Whole electrons as constraints: HBF as the B–F bond stretches, (7e, 6o)

The model geometry is Cs, with these bond lengths in Å: B–F 1.30; B–H 1.22. Angle: H–B–F 121°. From there B–F is set to r = 1.3, 1.9, 2.2 and 2.6 Å, the pieces moving rigidly. At each point H is the Coulomb Hamiltonian of 7 electrons in the 6 active orbitals of a ²A′ CASSCF/cc-pVDZ solution, with 4 inner orbitals (4 a′) kept full. This finite model is defined by its integrals in double precision, and its lower bounds say nothing about the continuum.

The active orbitals are rotated to diagonalize their Löwdin population on one side of the bond, A (B and H), assigned to A if that exceeds ½, and made natural within each side. At 2.6 Å, A has orbitals 1 and 2 of these (Cs labels), where outer means beyond the valence shells:
1 (a′): on B; B 2s 54%, B 2p 42%
2 (a′): B 2p
3 (a″): F 2pπ
4 (a′): F 2p
5 (a′): F 2p
6 (a″): outer F p

E(r) is H's lowest doublet eigenvalue, in millihartree (mEh) from −124.740 hartree, and the stretching energy is E(2.6 Å) − E(1.3 Å). Do the density-matrix lower bounds share out fractions of an electron, and what does it buy to forbid that?

Energy bounds are rounded outwards (lower ones down, upper ones up). The gaps and percentages that follow come from the printed numbers.

⟨H⟩ is linear in the one- and two-electron density matrices (the moments), so its minimum under conditions that every state obeys is a lower bound, here certified in interval arithmetic. The minimizing moments are called the optimum. With annihilators a, occupations n = a†a and their total N, ⟨B†B⟩ ≥ 0 for any linear combination B of monomials aa (D), a†a† (Q) or a†a (G). For aaa (T1) or a†aa (T2), the three-electron terms cancel in ⟨B†B + BB†⟩ ≥ 0. With S_z = S = 1/2, the sum rules are ⟨X(N↑ − 4)⟩ = ⟨X(N↓ − 3)⟩ = ⟨XS₊⟩ = 0 for X = 1 or a†a.

A count K, meaning a sum of occupations with integer coefficients, has integer eigenvalues, so ⟨(K − j)(K − j − 1)⟩ ≥ 0 for every whole j. This cut is linear in the moments. It says that if ⟨K⟩ has the fractional part f, then K's variance is at least f(1 − f), where G only asks for 0.

Full CI gives a numerically exact trial state Ψ, and a stretching energy of 202.533 mEh. Each lower bound below is followed by its gap to the trial energy, as a share of that. N_A counts the active electrons on A, and is listed by its mean and variance (rounded and uncertified).
r | E ≤ | N_A in Ψ | E ≥ by DQG | its N_A | E ≥ by DQG+T1+T2 | its N_A
1.3 Å | 0.357 | 2.263, 0.622 | −0.650 (0.50%) | 2.264, 0.618 | 0.238 (0.059%) | 2.263, 0.621
1.9 Å | 98.990 | 1.639, 0.332 | 97.202 (0.88%) | 1.643, 0.328 | 98.889 (0.050%) | 1.639, 0.333
2.2 Å | 155.842 | 1.658, 0.287 | 153.46 (1.2%) | 1.663, 0.282 | 155.775 (0.033%) | 1.659, 0.287
2.6 Å | 202.890 | 1.857, 0.151 | 200.62 (1.1%) | 1.858, 0.151 | 202.831 (0.029%) | 1.857, 0.151
At 2.6 Å neither optimum clearly breaks the cut for N_A, but other counts can still be too sharp. (A's number of orbitals is 2 at 2.6 Å but 3 at 1.3 Å, which shifts N_A between rows by itself.)

At 2.6 Å, Ψ has the leading weights |202210⟩ 0.531, |112210⟩ 0.252, |102220⟩ 0.135, |022210⟩ 0.032 (digits are occupations), and the mean occupations 1.50, 0.36, 1.99, 1.99, 1.16, 0.01. The DQG optimum has 1.49, 0.37, 1.99, 1.98, 1.16, 0.01. A search over coefficients 0 and ±1 now adds, one at a time, cuts that are violated by over 0.001 (n with no arrow counts both spins). Each line describes the optimum under the cuts above it, only the first few are shown, and a sum marked ≈ was taken before rounding. From DQG, each line's cut is the best of up to six tried.

From DQG, where E ≥ 200.62:
K = n₃ + n₄↓ + n₆ has the mean 2.9871 and the variance 0.0107, below 0.9871×0.0129 = 0.0127 (in Ψ, 2.9915 and 0.0088). Imposing ⟨(K − 2)(K − 3)⟩ ≥ 0 gives E ≥ 200.67, with 2.2% of the gap closed.
K = n₃↓ + n₄↑ + n₆↓ has the mean 1.9924 and the variance 0.0066, below 0.9924×0.0076 = 0.0075 (in Ψ, 1.9951 and 0.0050). Imposing ⟨(K − 1)(K − 2)⟩ ≥ 0 gives E ≥ 200.81, with 8.4% of the gap closed so far.
K = n₁↓ + n₃↓ + n₆↓ − n₃↑ − n₆↑ has the mean 0.5675 and the variance 0.2441, below 0.5675×0.4325 = 0.2454 (in Ψ, 0.5727 and 0.2451). Imposing ⟨K(K − 1)⟩ ≥ 0 gives E ≥ 200.82, with 8.8% of the gap closed so far.
K = n₁↑ + n₂↑ + n₄↑ + n₅↑ + n₆↓ − n₃↑ − n₄↓ − n₆↑ has the mean 1.0161 and the variance 0.0145, below 0.0161×0.9839 = 0.0158 (in Ψ, 1.0132 and 0.0143). Imposing ⟨(K − 1)(K − 2)⟩ ≥ 0 gives E ≥ 200.83, with 9.3% of the gap closed so far.

At 1.9 Å, the orbitals are 1 [on B, a′], 2 [B 2p, a′], 3 [F 2pπ, a″], 4 [F 2p, a′], 5 [F 2p, a′] and 6 [outer F p, a″], with the first 2 on A. Ψ has the leading weights |112210⟩ 0.422, |102220⟩ 0.386, |202210⟩ 0.088, |122200⟩ 0.028, and the mean occupations 1.09, 0.55, 1.98, 1.98, 1.38, 0.02. The DQG optimum has 1.10, 0.55, 1.98, 1.98, 1.38, 0.02.

From DQG, where E ≥ 97.202:
K = n₃ + n₄↓ + n₆ has the mean 2.9762 and the variance 0.0220, below 0.9762×0.0238 = 0.0232 (in Ψ, 2.9778 and 0.0226). Imposing ⟨(K − 2)(K − 3)⟩ ≥ 0 gives E ≥ 97.244, with 2.3% of the gap closed.

The lower bounds after a few rounds of such cuts, with the share of each gap that the cut for N_A alone closes, and that all of them close (– if the search found none violated by over 0.001 at the start, or there was no gap):
r | DQG and cuts | N_A alone | all cuts | DQG+T1+T2 and cuts | N_A alone | all cuts
1.3 Å | −0.650 (0.50%) | – | – | 0.238 (0.059%) | – | –
1.9 Å | 97.244 (0.86%) | – | 2.3% | 98.889 (0.050%) | – | –
2.2 Å | 153.54 (1.1%) | – | 3.4% | 155.775 (0.033%) | – | –
2.6 Å | 200.83 (1.0%) | – | 9.3% | 202.831 (0.029%) | – | –

At 2.6 Å, DQG with cuts (8.1 s, the whole search included) is still looser than DQG+T1+T2 without (4.0 s). In this orbital space the stretching energy is at least 200.62 − 0.357 = 200.263 mEh by DQG, and at least 202.831 − 0.357 = 202.474 by DQG+T1+T2.